A lower bound worked in full for chloramine (H₂NCl) with N–H at 1.5 Å, (4e, 4o)

The model geometry is Cs, with these bond lengths in Å: N–Cl 1.75; each N–H 1.02. Angles: H1–N–H2 105°, H1–N–Cl 104°. From there N–H1 and N–H2 are set to 1.5 Å, the pieces moving rigidly. H is the Coulomb Hamiltonian of 4 electrons in the 4 natural orbitals of a ¹A′ CASSCF/cc-pVDZ solution, with 11 inner orbitals (9 a′, 2 a″) kept full.

Orbitals (Cs labels; main atomic weights):
1 (a′): σ(N–H); N 2p 59%, H 1s 39%
2 (a″): σ(N–H); N 2p 54%, H 1s 45%
3 (a′): σ*(N–H); H 1s 57%, N 2p 32%
4 (a″): σ*(N–H); H 1s 55%, N 2p 44%

With E_pq = Σ_σ a†_pσ a_qσ, and leaving out the constant energy of the nuclei and inner orbitals, H = Σ h_pq E_pq + ½ Σ (pq|rs)(E_pq E_rs − δ_qr E_ps). The integrals below, rounded to whole millihartrees (mEh), define this finite model, whose lower bounds say nothing about the continuum. Those not related to them by permutation symmetry are zero.
h₁₁ = −1862, h₂₂ = −1816, h₃₃ = −1509, h₄₄ = −1466, h₁₃ = −273, h₂₄ = 252
(11|11) = 499, (22|22) = 474, (33|33) = 514, (44|44) = 514, (11|22) = 458, (11|33) = 492, (11|44) = 467, (22|33) = 460, (22|44) = 481, (33|44) = 481
(12|12) = 78, (13|13) = 140, (14|14) = 53, (23|23) = 67, (24|24) = 144, (34|34) = 102
(11|13) = 99, (11|24) = −69, (12|14) = 38, (12|23) = −46, (12|34) = −83, (13|22) = 61, (13|24) = −119, (13|33) = 86, (13|44) = 70, (14|23) = −58, (14|34) = −50, (22|24) = −74, (23|34) = 59, (24|33) = −52, (24|44) = −88

Enclose its lowest singlet energy E by a trial state and a certificate short enough to check.

Energy bounds are rounded outwards (lower ones down, upper ones up), and floors on eigenvalues and the certificate's constant are rounded down. Gaps come from the printed energies.

The determinant Φ with occupations |2200⟩ has E₀ = 2h₁₁ + 2h₂₂ + (11|11) + (22|22) + 4(11|22) − 2(12|12) = −4707. These orthogonal functions have its spin:
E₃₁E₄₂Φ, with squared norm 4 and coupling to Φ 4(13|24) − 2(14|23) = −360
E₃₁²Φ/2, with coupling to Φ (13|13) = 140, lies −2h₁₁ + 2h₃₃ − (11|11) + (33|33) − 4(11|22) + 4(22|33) + 2(12|12) − 2(23|23) = 751 above it
E₄₂²Φ/2, with coupling to Φ (24|24) = 144
E₃₂²Φ/2, with coupling to Φ (23|23) = 67
E₄₁²Φ/2, with coupling to Φ (14|14) = 53
On Φ and these, H − E₀ has the lower triangle [0; −360, 4108; 140, −310, 751; 144, −310, 0, 826; 67, 282, 78, 102, 666; 53, 282, 102, 78, 0, 767]. The coefficients 1, 0.07, −0.13, −0.12, −0.09, −0.06 give E ≤ −4707 − 75.2379/1.0626 ≤ −4777.80. Full CI, which is numerically exact, gives E ≤ −4804.243, so the correlation energy E₀ − E is 97.243 mEh.

On 4 electrons, H is a sum over pairs of K = (h + h′)/3 + v, where h and h′ act on the pair's two electrons and v is their repulsion. A singlet has on average 3 singlet and 3 triplet pairs. Each costs at least K's lowest eigenvalue for its spin (the D condition). The normalized pair 11 has 2×(−1862)/3 + 499 = −742.3, and 12 has (−1862 − 1816)/3 + 458 ± 78. Here are K's blocks, as rounded lower triangles, each with a floor on its eigenvalues that was proved by exact elimination.
Singlet 11, 13, 22, 24, 33, 44: [−742.3; 11.3, −491.7; 78.0, −65.1, −736.7; 53.7, −141.0, 14.1, −469.0; 140.0, −7.1, 67.0, 83.4, −492.0; 53.0, −70.7, 144.0, −5.7, 102.0, −463.3] ≥ −849.5
Singlet 12, 14, 23, 34: [−690.0; 53.0, −589.3; −76.0, −202.0, −581.3; −177.0, −71.0, 91.0, −408.7] ≥ −793.3
Triplet 12, 14, 23, 34: [−846.0; −23.0, −695.3; −16.0, 36.0, −715.3; −61.0, 29.0, 27.0, −612.7] ≥ −862.8
Triplet 13, 24: [−771.7; −25.0, −757.0] ≥ −790.5
So E ≥ −3×849.5 − 3×862.8 = −5136.9, a gap of 342% of the correlation energy.

Holes give the Q condition. The full shell has the Fock elements F₁₁ = −1862 + 499 + 2×458 − 78 + 2×492 − 140 + 2×467 − 53 = 1200, F₂₂ = −1816 + 474 + 2×458 − 78 + 2×460 − 67 + 2×481 − 144 = 1167, F₃₃ = −1509 + 514 + 2×492 − 140 + 2×460 − 67 + 2×481 − 102 = 1562, F₄₄ = −1466 + 514 + 2×467 − 53 + 2×481 − 144 + 2×481 − 102 = 1607, F₁₃ = 270 and F₂₄ = −249, and the energy tr(h + F) = −1117. Its 4 holes have −F for h and the same repulsion, and form 3 singlet and 3 triplet pairs.
Singlet 11, 13, 22, 24, 33, 44: [−301.0; 12.7, −288.7; 78.0, −65.1, −304.0; 53.7, −141.0, 12.7, −299.7; 140.0, −5.7, 67.0, 83.4, −527.3; 53.0, −70.7, 144.0, −7.1, 102.0, −557.3] ≥ −684.5
Singlet 12, 14, 23, 34: [−253.0; 52.0, −415.7; −75.0, −202.0, −382.7; −177.0, −70.0, 90.0, −473.3] ≥ −602.9
Triplet 12, 14, 23, 34: [−409.0; −24.0, −521.7; −17.0, 36.0, −516.7; −61.0, 30.0, 28.0, −677.3] ≥ −696.1
Triplet 13, 24: [−568.7; −25.0, −587.7] ≥ −605.0
So E ≥ −1117 − 3×684.5 − 3×696.1 = −5258.8, a gap of 467%.

Subtracting squares first does better. Let γ_pq = ⟨E_pq⟩ and Γ_pq,rs = Σ_στ ⟨a†_pσ a†_qτ a_sτ a_rσ⟩ = Γ_qp,sr = Γ_rs,pq in a real state, so that ⟨H⟩ = Σ h_pq γ_pq + ½ Σ (pr|qs) Γ_pq,rs. ‖B‖² is ⟨B†B⟩ summed over any spin components, P†_pq = a†_p↑a†_q↓ + a†_q↑a†_p↓ (one term if p = q), and σ_pq = a†_p σ a_q with Pauli's matrices.
s₁ = ‖P†₁₂ − 0.57P†₂₃ + 0.49P†₁₄ − 0.27P†₃₄‖² = 3.2758 − 1.2401γ₁₁ − 1.3249γ₂₂ − 0.3978γ₃₃ − 0.313γ₄₄ + 1.4046γ₁₃ − 1.2878γ₂₄ + Γ₁₂,₁₂ + Γ₁₂,₂₁ + 0.2401Γ₁₄,₁₄ + 0.2401Γ₁₄,₄₁ + 0.3249Γ₂₃,₂₃ + 0.3249Γ₂₃,₃₂ + 0.0729Γ₃₄,₃₄ + 0.0729Γ₃₄,₄₃ + 0.98Γ₁₂,₁₄ − 1.14Γ₁₂,₂₃ − 1.14Γ₁₂,₃₂ − 0.54Γ₁₂,₃₄ + 0.98Γ₁₂,₄₁ − 0.54Γ₁₂,₄₃ − 0.5586Γ₁₄,₂₃ − 0.5586Γ₁₄,₃₂ − 0.2646Γ₁₄,₃₄ − 0.2646Γ₁₄,₄₃ + 0.3078Γ₂₃,₃₄ + 0.3078Γ₂₃,₄₃
s₂ = ‖P†₁₁ + 0.9P†₂₂ + 0.26P†₃₃ + 0.19P†₄₄‖² = 1.9137 − γ₁₁ − 0.81γ₂₂ − 0.0676γ₃₃ − 0.0361γ₄₄ + 0.5Γ₁₁,₁₁ + 0.405Γ₂₂,₂₂ + 0.0338Γ₃₃,₃₃ + 0.01805Γ₄₄,₄₄ + 0.9Γ₁₁,₂₂ + 0.26Γ₁₁,₃₃ + 0.19Γ₁₁,₄₄ + 0.234Γ₂₂,₃₃ + 0.171Γ₂₂,₄₄ + 0.0494Γ₃₃,₄₄
s₃ = ‖E₂₄ − 0.99E₁₃ − 0.34E₃₁ + 0.33E₄₂‖² = 0.1156γ₁₁ + 0.1089γ₂₂ + 0.9801γ₃₃ + γ₄₄ + 1.0957Γ₁₃,₃₁ + 1.1089Γ₂₄,₄₂ + 0.6732Γ₁₁,₃₃ − 1.3334Γ₁₂,₃₄ − 2.2044Γ₁₄,₃₂ + 0.66Γ₂₂,₄₄
s₄ = ‖P†₂₂ − 0.97P†₁₃ + 0.65P†₂₄ + 0.19P†₄₄‖² = 3.7629 − 0.9409γ₁₁ − 1.4225γ₂₂ − 0.9409γ₃₃ − 0.4586γ₄₄ − 1.547γ₂₄ + 0.9409Γ₁₃,₁₃ + 0.9409Γ₁₃,₃₁ + 0.5Γ₂₂,₂₂ + 0.4225Γ₂₄,₂₄ + 0.4225Γ₂₄,₄₂ + 0.01805Γ₄₄,₄₄ − 1.94Γ₁₃,₂₂ − 1.261Γ₁₃,₂₄ − 1.261Γ₁₃,₄₂ − 0.3686Γ₁₃,₄₄ + 1.3Γ₂₂,₂₄ + 0.19Γ₂₂,₄₄ + 0.247Γ₂₄,₄₄
s₅ = ‖E₁₄ − 0.88E₂₃ − 0.16E₃₂ + 0.11E₄₁‖² = 0.0121γ₁₁ + 0.0256γ₂₂ + 0.7744γ₃₃ + γ₄₄ + 1.0121Γ₁₄,₄₁ + 0.8Γ₂₃,₃₂ + 0.22Γ₁₁,₄₄ − 0.5136Γ₁₂,₄₃ − 1.7952Γ₁₃,₄₂ + 0.2816Γ₂₂,₃₃
s₆ = ‖E₂₁ + 0.96E₁₄ − 0.91E₄₃‖² = γ₁₁ + 0.8281γ₃₃ + 0.9216γ₄₄ + Γ₁₂,₂₁ + 0.9216Γ₁₄,₄₁ + 0.8281Γ₃₄,₄₃ + 1.92Γ₁₁,₂₄ − 1.7472Γ₁₃,₄₄ − 1.82Γ₁₄,₂₃
s₇ = ‖σ₁₃ − 0.94σ₂₄ − 0.28σ₃₁ + 0.27σ₄₂‖² = 0.2352γ₁₁ + 0.2187γ₂₂ + 3γ₃₃ + 2.6508γ₄₄ − 2.1568Γ₁₃,₁₃ − 1.0784Γ₁₃,₃₁ − 1.913Γ₂₄,₂₄ − 0.9565Γ₂₄,₄₂ + 1.68Γ₁₁,₃₃ − 1.0664Γ₁₂,₃₄ − 2.1328Γ₁₂,₄₃ + 4.0624Γ₁₄,₂₃ + 2.0312Γ₁₄,₃₂ + 1.5228Γ₂₂,₄₄
s₈ = ‖P†₂₂ − 0.91P†₁₁ + 0.15P†₄₄ − 0.09P†₃₃‖² = 1.8587 − 0.8281γ₁₁ − γ₂₂ − 0.0081γ₃₃ − 0.0225γ₄₄ + 0.41405Γ₁₁,₁₁ + 0.5Γ₂₂,₂₂ + 0.00405Γ₃₃,₃₃ + 0.01125Γ₄₄,₄₄ − 0.91Γ₁₁,₂₂ + 0.0819Γ₁₁,₃₃ − 0.1365Γ₁₁,₄₄ − 0.09Γ₂₂,₃₃ + 0.15Γ₂₂,₄₄ − 0.0135Γ₃₃,₄₄
s₉ = ‖E₂₃ + 0.48E₄₃ + 0.09E₃₂‖² = 0.0081γ₂₂ + 1.2304γ₃₃ + 1.0081Γ₂₃,₃₂ + 0.2304Γ₃₄,₄₃ + 0.18Γ₂₂,₃₃ + 0.96Γ₂₃,₃₄ + 0.0864Γ₂₄,₃₃
s₁₀ = ‖P†₁₃ + 0.86P†₂₄ + 0.39P†₂₂ + 0.09P†₄₄‖² = 3.6394 − γ₁₁ − 0.8917γ₂₂ − γ₃₃ − 0.7477γ₄₄ − 0.8256γ₂₄ + Γ₁₃,₁₃ + Γ₁₃,₃₁ + 0.07605Γ₂₂,₂₂ + 0.7396Γ₂₄,₂₄ + 0.7396Γ₂₄,₄₂ + 0.00405Γ₄₄,₄₄ + 0.78Γ₁₃,₂₂ + 1.72Γ₁₃,₂₄ + 1.72Γ₁₃,₄₂ + 0.18Γ₁₃,₄₄ + 0.6708Γ₂₂,₂₄ + 0.0351Γ₂₂,₄₄ + 0.1548Γ₂₄,₄₄

In ⟨H⟩ − 62s₁ − 84.3s₂ − 117.6s₃ − 43s₄ − 55s₅ − 24.9s₆ − 6s₇ − 5s₈ − 33.7s₉ − 2s₁₀, these coefficients change:
constant: −3.2758×62 − 1.9137×84.3 − 3.7629×43 − 1.8587×5 − 3.6394×2 ≥ −542.81
γ₁₁: −1862 + 1.2401×62 + 84.3 − 0.1156×117.6 + 0.9409×43 − 0.0121×55 − 24.9 − 0.2352×6 + 0.8281×5 + 2 ≈ −1694.79
γ₂₂: −1816 + 1.3249×62 + 0.81×84.3 − 0.1089×117.6 + 1.4225×43 − 0.0256×55 − 0.2187×6 + 5 − 0.0081×33.7 + 0.8917×2 ≈ −1613.42
γ₃₃: −1509 + 0.3978×62 + 0.0676×84.3 − 0.9801×117.6 + 0.9409×43 − 0.7744×55 − 0.8281×24.9 − 3×6 + 0.0081×5 − 1.2304×33.7 + 2 ≈ −1674.07
γ₄₄: −1466 + 0.313×62 + 0.0361×84.3 − 117.6 + 0.4586×43 − 55 − 0.9216×24.9 − 2.6508×6 + 0.0225×5 + 0.7477×2 ≈ −1633.68
γ₁₃: −546 − 1.4046×62 ≈ −633.09
γ₂₄: 504 + 1.2878×62 + 1.547×43 + 0.8256×2 ≈ 652.02
Γ₁₁,₁₁: 249.5 − 0.5×84.3 − 0.41405×5 ≈ 205.28
Γ₁₂,₁₂: 458 − 62 = 396
Γ₁₂,₂₁: 78 − 62 − 24.9 = −8.9
Γ₁₃,₁₃: 492 − 0.9409×43 + 2.1568×6 − 2 ≈ 462.48
Γ₁₃,₃₁: 140 − 1.0957×117.6 − 0.9409×43 + 1.0784×6 − 2 ≈ −24.84
Γ₁₄,₁₄: 467 − 0.2401×62 ≈ 452.11
Γ₁₄,₄₁: 53 − 0.2401×62 − 1.0121×55 − 0.9216×24.9 ≈ −40.5
Γ₂₂,₂₂: 237 − 0.405×84.3 − 0.5×43 − 0.5×5 − 0.07605×2 ≈ 178.71
Γ₂₃,₂₃: 460 − 0.3249×62 ≈ 439.86
Γ₂₃,₃₂: 67 − 0.3249×62 − 0.8×55 − 1.0081×33.7 ≈ −31.12
Γ₂₄,₂₄: 481 − 0.4225×43 + 1.913×6 − 0.7396×2 ≈ 472.83
Γ₂₄,₄₂: 144 − 1.1089×117.6 − 0.4225×43 + 0.9565×6 − 0.7396×2 ≈ −0.31
Γ₃₃,₃₃: 257 − 0.0338×84.3 − 0.00405×5 ≈ 254.13
Γ₃₄,₃₄: 481 − 0.0729×62 ≈ 476.48
Γ₃₄,₄₃: 102 − 0.0729×62 − 0.8281×24.9 − 0.2304×33.7 ≈ 69.1
Γ₄₄,₄₄: 257 − 0.01805×84.3 − 0.01805×43 − 0.01125×5 − 0.00405×2 ≈ 254.64
Γ₁₁,₂₂: 78 − 0.9×84.3 + 0.91×5 = 6.68
Γ₁₁,₂₄: 76 − 1.92×24.9 ≈ 28.19
Γ₁₁,₃₃: 140 − 0.26×84.3 − 0.6732×117.6 − 1.68×6 − 0.0819×5 ≈ 28.42
Γ₁₁,₄₄: 53 − 0.19×84.3 − 0.22×55 + 0.1365×5 ≈ 25.57
Γ₁₂,₁₄: −138 − 0.98×62 = −198.76
Γ₁₂,₂₃: −92 + 1.14×62 = −21.32
Γ₁₂,₃₂: 122 + 1.14×62 = 192.68
Γ₁₂,₃₄: −238 + 0.54×62 + 1.3334×117.6 + 1.0664×6 ≈ −41.31
Γ₁₂,₄₁: 76 − 0.98×62 = 15.24
Γ₁₂,₄₃: −116 + 0.54×62 + 0.5136×55 + 2.1328×6 ≈ −41.48
Γ₁₃,₂₂: −92 + 1.94×43 − 0.78×2 = −10.14
Γ₁₃,₂₄: −166 + 1.261×43 − 1.72×2 ≈ −115.22
Γ₁₃,₄₂: −116 + 1.261×43 + 1.7952×55 − 1.72×2 ≈ 33.52
Γ₁₃,₄₄: −100 + 0.3686×43 + 1.7472×24.9 − 0.18×2 ≈ −41
Γ₁₄,₂₃: −166 + 0.5586×62 + 1.82×24.9 − 4.0624×6 ≈ −110.42
Γ₁₄,₃₂: −238 + 0.5586×62 + 2.2044×117.6 − 2.0312×6 ≈ 43.68
Γ₁₄,₃₄: 140 + 0.2646×62 ≈ 156.41
Γ₁₄,₄₃: −100 + 0.2646×62 ≈ −83.59
Γ₂₂,₂₄: −148 − 1.3×43 − 0.6708×2 ≈ −205.24
Γ₂₂,₃₃: 67 − 0.234×84.3 − 0.2816×55 + 0.09×5 − 0.18×33.7 ≈ 26.17
Γ₂₂,₄₄: 144 − 0.171×84.3 − 0.66×117.6 − 0.19×43 − 1.5228×6 − 0.15×5 − 0.0351×2 ≈ 33.84
Γ₂₃,₃₄: 118 − 0.3078×62 − 0.96×33.7 ≈ 66.56
Γ₂₃,₄₃: −104 − 0.3078×62 ≈ −123.08
Γ₂₄,₃₃: 118 − 0.0864×33.7 ≈ 115.09
Γ₂₄,₄₄: −176 − 0.247×43 − 0.1548×2 ≈ −186.93
Γ₃₃,₄₄: 102 − 0.0494×84.3 + 0.0135×5 ≈ 97.9
Sharing each, unrounded, among its equal moments gives new integrals, and a new K.
Singlet 11, 13, 22, 24, 33, 44: [−719.30; −9.21, −685.31; 6.68, −7.17, −718.20; 19.93, −40.85, 8.55, −609.85; 28.42, −27.60, 26.17, 81.38, −607.79; 25.57, −28.99, 33.84, 21.50, 97.90, −579.84] ≥ −726.37
Singlet 12, 14, 23, 34: [−715.64; 16.91, −697.87; −19.83, −33.37, −687.09; −41.39, −69.11, 80.41, −557.01] ≥ −726.37
Triplet 12, 14, 23, 34: [−697.84; 1.67, −616.87; −1.49, −77.05, −624.86; 0.08, 14.49, −13.85, −695.20] ≥ −698.06
Triplet 13, 24: [−635.63; −74.37, −609.22] ≥ −697.96
So E ≥ −542.81 − 3×726.37 − 3×698.06 = −4816.10, a gap of 12%, and with the short trial state −4816.10 ≤ E ≤ −4777.80.

What each square buys, with the weights optimized afresh each time:
square | E ≥ with those up to it | E ≥ with all but it
s₁ | −5043 | −4935.2
s₂ | −4963.6 | −4944.0
s₃ | −4873.1 | −4953.1
s₄ | −4846.3 | −4851.3
s₅ | −4840.9 | −4826.9
s₆ | −4822.7 | −4839.9
s₇ | −4820.6 | −4820.8
s₈ | −4818.9 | −4819.0
s₉ | −4815.1 | −4818.9
s₁₀ | −4815.0 | −4815.1

A semidefinite program over all squares of aa, a†a† and a†a (DQG) certifies −4807.51 (a gap of 3.4%, in 0.02 s). Adding T1 and T2′, the sums of two squares of cubic operators whose three-electron terms cancel, gives −4804.455 (a gap of 0.22%, in 0.06 s).